A two-dimensional exciton near a dielectric interface

At the distance d = 1 begins a medium with 1/3 times the permittivity, so v = 1/r + 0.5/√(r² + 4). In excitonic units the relative motion in the continuum plane has H = −½∇² + V, with V = −v. Enclose E, the third level with angular momentum m = 1.

Bounds are rounded outwards (lower ones down, upper ones up), and coefficients so as to lower each tangent and raise the parabola. Gaps and percentages come from the printed numbers.

On radial functions, with measure r dr, H = −½(d²/dr² + (1/r)d/dr) + 0.5/r² + V. Near 0, v ≈ 1/r + 0.25, and far out v ≈ 1.5/r − 1/r³. Since V ≥ −1.5/r, the Coulomb level with two nodes, n = 7/2, gives E ≥ −1.5²/(2·3.5²) = −9/98. V is convex in 1/r, so it lies above its tangent at r = 8.6, −0.003 − 1.463/r. Hence E ≥ −0.003 − 1.463²/(2·3.5²) ≥ −0.0904. V is concave in r², so it lies below the parabola −0.0898 + 0.00004785r² that touches at r = 25. Its frequency is ω = √0.0000957, so E ≤ −0.0898 + 6ω ≤ −0.0311.

Some values, each from the unrounded v:
r | r·v | V | tangent | parabola
0.4 | 1.10 | −2.75 | −3.66 | −0.0898
1 | 1.22 | −1.22 | −1.47 | −0.0898
3 | 1.42 | −0.472 | −0.491 | −0.0894
7 | 1.48 | −0.212 | −0.212 | −0.0875
10 | 1.49 | −0.149 | −0.149 | −0.0850
20 | 1.50 | −0.0749 | −0.0762 | −0.0707
30 | 1.50 | −0.0500 | −0.0518 | −0.0467
70 | 1.50 | −0.0214 | −0.0239 | 0.145

Temple's E ≥ ⟨H⟩ − variance/(ρ − ⟨H⟩) needs a floor ρ under all but three levels of m = 1. The tangent at r = 13, with n = 9/2, gives −0.0009 − 1.483²/(2·4.5²) ≥ −0.0553. That is used as ρ.

Lehmann's and Ritz's bounds from r (1 + (α − 2/3)r)exp(−αr), with a geometric sequence of α chosen afresh in each row. The moments (uncertified) are Ritz's, and the variance is that of the mixture with the highest Temple bound. Gaps are relative to the binding at the best upper bound.
functions | first α | ratio | ⟨r⟩ | ⟨v⟩ | variance | lower | upper | gap/binding | seconds, given the α
3 | 0.39 | 1.2 | 13.0 | 0.161 | 6.7e-6 | −0.08269 | −0.08243 | 0.0032 | 0.02
4 | 0.3 | 1.3 | 13.4 | 0.159 | 4.2e-6 | −0.082555 | −0.082458 | 0.0012 | 0.02
5 | 0.3 | 1.2 | 13.3 | 0.158 | 2.0e-6 | −0.082548 | −0.082489 | 7.2e-4 | 0.02
7 | 0.4 | 1.2 | 13.3 | 0.158 | 7.1e-7 | −0.082502 | −0.082490 | 1.5e-4 | 0.02
10 | 0.3 | 1.2 | 13.3 | 0.158 | 2.5e-9 | −0.082494009 | −0.082493928 | 9.8e-7 | 0.02

So −0.082494009 ≤ E ≤ −0.082493928. Half of the variance comes from r < 3.9 with three functions, and from r < 2.5 with 10. Relative to the binding energy, the earlier lower bounds fall short of the best upper one by 11% (Coulomb) and 9.6% (tangent).

Some low levels:
m, level | tangent | parabola | lower | upper
0, 1 | −2.25 | −0.723 | −2.240249 | −2.240248
1, 1 | −0.3964 | −0.248 | −0.378105 | −0.378104
0, 2 | −0.3964 | −0.1209 | −0.361364 | −0.361363
2, 1 | −0.1696 | −0.1209 | −0.165083 | −0.165082
1, 2 | −0.1696 | −0.0694 | −0.154137 | −0.154136
0, 3 | −0.1696 | −0.0446 | −0.148467 | −0.148466
So 2p lies at least 0.0167 below 2s, with which 1/r makes it degenerate. The first two s levels' upper bounds give binding energies in the ratio 6.2, against 9 for 1/r.